Euler–Rayleigh sums for a confined well on the half-line

(a) A particle on the half-line is kept in 0 < x < 1, with ψ(0) = 0 and ∂ψ/∂n = −4ψ at x = 1. It has H = p² − λv, with ħ = 1 and v = 1 − x. Enclose the coupling λ₁ above which it has a negative level. Also bound the next such coupling λ₂ with the same symmetry.
(b) As in (a), with v = 1 − x⁴.

Bounds are rounded outwards (lower ones down, upper ones up). Gaps and percentages come from the rounded numbers as printed.

(a) Writing ψ = xf(x) makes f a radial function in 3 dimensions, with ∇²f = f″ + 2f′/x and weight x². The wall sets f′(1) = −5f(1). The regular solution of −∇²f = λvf is Σ(−λ)ᵏfₖ, with f₀ = 1, and each xⁿ in vfₖ puts xⁿ⁺²/((n + 2)(n + 3)) into fₖ₊₁. With cₖ = fₖ(1) + fₖ′(1)/5, Σ(−λ)ᵏcₖ is entire of order ½ and equals Π(1 − λ/λⱼ). Newton's identities give sₖ = Σλⱼ⁻ᵏ, and sₖ^(−1/k) < λ₁ < sₖ₋₁/sₖ.

Order 1:
  f₁ = x²/6 − x³/12
  c₁ = 7/30 − 2/15 = 1/10
  s₁ = c₁ = 1/10
so λ₁ ≥ 10.

Order 2:
  f₂ = x⁴/120 − x⁵/120 + x⁶/504
  c₂ = 3/200 − 1/60 + 11/2520 = 17/6300
  s₂ = c₁s₁ − 2c₂ = 1/100 − 17/3150 = 29/6300
so λ₁ ≥ 14.73 and λ₁ ≤ 21.73.

Order 3:
  f₃ = x⁶/5040 − x⁷/3360 + 13x⁸/90720 − x⁹/45360
  c₃ = 11/25200 − 1/1400 + 169/453600 − 1/16200 = 1/30240
  s₃ = c₁s₂ − c₂s₁ + 3c₃ = 29/63000 − 17/63000 + 1/10080 = 73/252000
so λ₁ ≥ 15.113 and λ₁ ≤ 15.891.

So 15.113 ≤ λ₁ ≤ 15.891, a gap of 5.1% of λ₁ itself. Numerically (uncertified) λ₁ ≈ 15.1681. On the same scale the lower bounds 10.000, 14.730 and 15.113 miss it by 34%, 2.9% and 0.36%, and the upper bounds 21.730 and 15.891 by 43% and 4.8%.

Removing the first term from s₂, which works best, gives λ₂ ≥ (29/6300 − 1/15.891²)^(−1/2) ≥ 39.4, against about 70.3 (uncertified).

(b) Order 1:
  f₁ = x²/6 − x⁶/42
  c₁ = 7/30 − 11/210 = 19/105
  s₁ = c₁ = 19/105
so λ₁ ≥ 5.52.

Order 2:
  f₂ = x⁴/120 − x⁸/378 + x¹²/6552
  c₂ = 3/200 − 13/1890 + 17/32760 = 2123/245700
  s₂ = c₁s₁ − 2c₂ = 361/11025 − 2123/122850 = 13297/859950
so λ₁ ≥ 8.04 and λ₁ ≤ 11.71.

Order 3:
  f₃ = x⁶/5040 − 83x¹⁰/831600 + 11x¹⁴/825552 − x¹⁸/2240784
  c₃ = 11/25200 − 83/277200 + 209/4127760 − 23/11203920 = 66739/359459100
  s₃ = c₁s₂ − c₂s₁ + 3c₃ = 252643/90294750 − 40337/25798500 + 66739/119819700 = 5634544/3145267125
so λ₁ ≥ 8.233 and λ₁ ≤ 8.632.

So 8.233 ≤ λ₁ ≤ 8.632, a gap of 4.8% of λ₁ itself. Numerically (uncertified) λ₁ ≈ 8.2610. On the same scale the lower bounds 5.520, 8.040 and 8.233 miss it by 33%, 2.7% and 0.34%, and the upper bounds 11.710 and 8.632 by 42% and 4.5%.

Removing the first term from s₂, which works best, gives λ₂ ≥ (13297/859950 − 1/8.632²)^(−1/2) ≥ 22.1, against about 39.5 (uncertified).